A lower bound worked in full for H₂PAlH, (3e, 3o)

The model geometry is C1, with these bond lengths in Å: Al–P 2.35; Al–H1 1.61; P–H2 1.42; P–H3 1.43. Angles: H2–P–Al 97°, H3–P–Al 93°, H1–Al–P 115°. Dihedrals: H2–P–Al–H1 153°, H3–P–Al–H1 58°. H is the Coulomb Hamiltonian of 3 electrons in the 3 natural orbitals of a doublet CASSCF/def2-SVP solution, with 14 inner orbitals kept full.

Orbitals (main atomic weights):
1: σ(P–H3); H3 1s 48%, P 3p 47%
2: on Al; Al 3p 59%, Al 3s 31%
3: σ*(P–H3); H3 1s 48%, P 3p 41%

With E_pq = Σ_σ a†_pσ a_qσ, and leaving out the constant energy of the nuclei and inner orbitals, H = Σ h_pq E_pq + ½ Σ (pq|rs)(E_pq E_rs − δ_qr E_ps). The integrals below, rounded to whole millihartrees (mEh), define this finite model, whose lower bounds say nothing about the continuum. Those not related to them by permutation symmetry are zero.
h₁₁ = −1254, h₂₂ = −651, h₃₃ = −614, h₁₂ = 8, h₁₃ = 76, h₂₃ = −22
(11|11) = 544, (22|22) = 352, (33|33) = 559, (11|22) = 175, (11|33) = 531, (22|33) = 177
(12|12) = 3, (13|13) = 139, (23|23) = 3
(11|12) = −18, (11|13) = −91, (11|23) = 15, (12|13) = 8, (12|22) = 10, (12|33) = −18, (13|22) = 13, (13|23) = −9, (13|33) = −108, (22|23) = −4, (23|33) = 16

Enclose its lowest doublet energy E by a trial state and a certificate short enough to check.

Energy bounds are rounded outwards (lower ones down, upper ones up), and floors on eigenvalues and the certificate's constant are rounded down. Gaps come from the printed energies.

The determinant Φ with occupations |210⟩ has E₀ = 2h₁₁ + h₂₂ + (11|11) + 2(11|22) − (12|12) = −2268. These orthogonal functions have its spin:
E₃₁²Φ/2, with coupling to Φ (13|13) = 139, lies −2h₁₁ + 2h₃₃ − (11|11) + (33|33) − 2(11|22) + 2(22|33) + (12|12) − (23|23) = 1299 above it
On Φ and these, H − E₀ has the lower triangle [0; 139, 1299]. The coefficients 1, −0.11 give E ≤ −2268 − 14.8621/1.0121 ≤ −2282.68. Full CI, which is numerically exact, gives E ≤ −2282.876, so the correlation energy E₀ − E is 14.876 mEh.

On 3 electrons, H is a sum over pairs of K = (h + h′)/2 + v, where h and h′ act on the pair's two electrons and v is their repulsion. A doublet has on average 1.5 singlet and 1.5 triplet pairs. Each costs at least K's lowest eigenvalue for its spin (the D condition). The normalized pair 11 has 2×(−1254)/2 + 544 = −710.0, and 12 has (−1254 − 651)/2 + 175 ± 3. Here are K's blocks, as rounded lower triangles, each with a floor on its eigenvalues that was proved by exact elimination.
Singlet 11, 12, 13, 22, 23, 33: [−710.0; −19.8, −774.5; −75.0, 12.0, −264.0; 3.0, 19.8, 0, −299.0; 11.3, 51.0, −23.0, −21.2, −452.5; 139.0, −12.7, −99.0, 3.0, 7.1, −55.0] ≥ −790.4
Triplet 12, 13, 23: [−780.5; −4.0, −542.0; −51.0, −5.0, −458.5] ≥ −788.5
So E ≥ −1.5×790.4 − 1.5×788.5 ≥ −2368.4, a gap of 575% of the correlation energy.

Holes give the Q condition. The full shell has the Fock elements F₁₁ = −1254 + 544 + 2×175 − 3 + 2×531 − 139 = 560, F₂₂ = −651 + 352 + 2×175 − 3 + 2×177 − 3 = 399, F₃₃ = −614 + 559 + 2×531 − 139 + 2×177 − 3 = 1219, F₁₂ = −27, F₁₃ = −97 and F₂₃ = 12, and the energy tr(h + F) = −341. Its 3 holes have −F for h and the same repulsion, and form 1.5 singlet and 1.5 triplet pairs.
Singlet 11, 12, 13, 22, 23, 33: [−16.0; −6.4, −301.5; −60.1, 17.0, −219.5; 3.0, 33.2, 0, −47.0; 11.3, 61.5, −13.5, −14.1, −629.0; 139.0, −12.7, −84.1, 3.0, 14.1, −660.0] ≥ −701.4
Triplet 12, 13, 23: [−307.5; 1.0, −497.5; −61.5, 4.5, −635.0] ≥ −646.4
So E ≥ −341 − 1.5×701.4 − 1.5×646.4 = −2362.7, a gap of 537%.

Subtracting squares first does better. Let γ_pq = ⟨E_pq⟩ and Γ_pq,rs = Σ_στ ⟨a†_pσ a†_qτ a_sτ a_rσ⟩ = Γ_qp,sr = Γ_rs,pq in a real state, so that ⟨H⟩ = Σ h_pq γ_pq + ½ Σ (pr|qs) Γ_pq,rs. ‖B‖² is ⟨B†B⟩ summed over any spin components, P†_pq = a†_p↑a†_q↓ + a†_q↑a†_p↓ (one term if p = q), and σ_pq = a†_p σ a_q with Pauli's matrices.
s₁ = ‖P†₁₁ − 0.31P†₁₃ + 0.11P†₃₃ − 0.09P†₁₂‖² = 1.2205 − 1.1042γ₁₁ − 0.0081γ₂₂ − 0.1082γ₃₃ + 0.18γ₁₂ + 0.6882γ₁₃ − 0.0558γ₂₃ + 0.5Γ₁₁,₁₁ + 0.0081Γ₁₂,₁₂ + 0.0081Γ₁₂,₂₁ + 0.0961Γ₁₃,₁₃ + 0.0961Γ₁₃,₃₁ + 0.00605Γ₃₃,₃₃ − 0.18Γ₁₁,₁₂ − 0.62Γ₁₁,₁₃ + 0.11Γ₁₁,₃₃ + 0.0558Γ₁₂,₁₃ + 0.0558Γ₁₂,₃₁ − 0.0198Γ₁₂,₃₃ − 0.0682Γ₁₃,₃₃
s₂ = ‖σ₁₁‖² = 3γ₁₁ − 3Γ₁₁,₁₁
s₃ = ‖P†₁₁ + 0.11P†₃₃ + 0.01P†₂₃‖² = 1.0123 − γ₁₁ − 0.0001γ₂₂ − 0.0122γ₃₃ − 0.0022γ₂₃ + 0.5Γ₁₁,₁₁ + 0.0001Γ₂₃,₂₃ + 0.0001Γ₂₃,₃₂ + 0.00605Γ₃₃,₃₃ + 0.02Γ₁₁,₂₃ + 0.11Γ₁₁,₃₃ + 0.0022Γ₂₃,₃₃
s₄ = ‖P†₁₃ + 0.29P†₁₁ − 0.13P†₁₂ + 0.03P†₃₃‖² = 2.1188 − 1.101γ₁₁ − 0.0169γ₂₂ − 1.0009γ₃₃ + 0.0754γ₁₂ − 0.64γ₁₃ + 0.26γ₂₃ + 0.04205Γ₁₁,₁₁ + 0.0169Γ₁₂,₁₂ + 0.0169Γ₁₂,₂₁ + Γ₁₃,₁₃ + Γ₁₃,₃₁ + 0.00045Γ₃₃,₃₃ − 0.0754Γ₁₁,₁₂ + 0.58Γ₁₁,₁₃ + 0.0087Γ₁₁,₃₃ − 0.26Γ₁₂,₁₃ − 0.26Γ₁₂,₃₁ − 0.0078Γ₁₂,₃₃ + 0.06Γ₁₃,₃₃

In ⟨H⟩ − 297.4s₁ − 78.7s₂ − 569.1s₃ − 0.9s₄, these coefficients change:
constant: −1.2205×297.4 − 1.0123×569.1 − 2.1188×0.9 ≥ −940.99
γ₁₁: −1254 + 1.1042×297.4 − 3×78.7 + 569.1 + 1.101×0.9 ≈ −591.62
γ₂₂: −651 + 0.0081×297.4 + 0.0001×569.1 + 0.0169×0.9 ≈ −648.52
γ₃₃: −614 + 0.1082×297.4 + 0.0122×569.1 + 1.0009×0.9 ≈ −573.98
γ₁₂: 16 − 0.18×297.4 − 0.0754×0.9 ≈ −37.6
γ₁₃: 152 − 0.6882×297.4 + 0.64×0.9 ≈ −52.09
γ₂₃: −44 + 0.0558×297.4 + 0.0022×569.1 − 0.26×0.9 ≈ −26.39
Γ₁₁,₁₁: 272 − 0.5×297.4 + 3×78.7 − 0.5×569.1 − 0.04205×0.9 ≈ 74.81
Γ₁₂,₁₂: 175 − 0.0081×297.4 − 0.0169×0.9 ≈ 172.58
Γ₁₂,₂₁: 3 − 0.0081×297.4 − 0.0169×0.9 ≈ 0.58
Γ₁₃,₁₃: 531 − 0.0961×297.4 − 0.9 ≈ 501.52
Γ₁₃,₃₁: 139 − 0.0961×297.4 − 0.9 ≈ 109.52
Γ₂₃,₂₃: 177 − 0.0001×569.1 ≈ 176.94
Γ₂₃,₃₂: 3 − 0.0001×569.1 ≈ 2.94
Γ₃₃,₃₃: 279.5 − 0.00605×297.4 − 0.00605×569.1 − 0.00045×0.9 ≈ 274.26
Γ₁₁,₁₂: −36 + 0.18×297.4 + 0.0754×0.9 ≈ 17.6
Γ₁₁,₁₃: −182 + 0.62×297.4 − 0.58×0.9 ≈ 1.87
Γ₁₁,₂₃: 16 − 0.02×569.1 ≈ 4.62
Γ₁₁,₃₃: 139 − 0.11×297.4 − 0.11×569.1 − 0.0087×0.9 ≈ 43.68
Γ₁₂,₁₃: 30 − 0.0558×297.4 + 0.26×0.9 ≈ 13.64
Γ₁₂,₃₁: 16 − 0.0558×297.4 + 0.26×0.9 ≈ −0.36
Γ₁₂,₃₃: −18 + 0.0198×297.4 + 0.0078×0.9 ≈ −12.1
Γ₁₃,₃₃: −216 + 0.0682×297.4 − 0.06×0.9 ≈ −195.77
Γ₂₃,₃₃: 32 − 0.0022×569.1 ≈ 30.75
Sharing each, unrounded, among its equal moments gives new integrals, and a new K.
Singlet 11, 12, 13, 22, 23, 33: [−442.00; −0.85, −446.92; −17.10, 0.04, 28.24; 3.00, 0.85, 0, −296.52; 3.27, −0.02, −36.40, −14.99, −431.36; 43.68, −8.56, −156.85, 3.00, 12.41, −25.46] ≥ −447.13
Triplet 12, 13, 23: [−448.07; 0.40, −190.80; 0.02, −18.40, −437.25] ≥ −448.08
So E ≥ −940.99 − 1.5×447.13 − 1.5×448.08 ≥ −2283.81, a gap of 6.3%, and with the short trial state −2283.81 ≤ E ≤ −2282.68.

What each square buys, with the weights optimized afresh each time:
square | E ≥ with those up to it | E ≥ with all but it
s₁ | −2314.0 | −2343.1
s₂ | −2290.9 | −2302.0
s₃ | −2283.7 | −2290.8
s₄ | −2283.7 | −2283.7

A semidefinite program over all squares of aa, a†a† and a†a (DQG) certifies −2282.878 (within 0.002 mEh).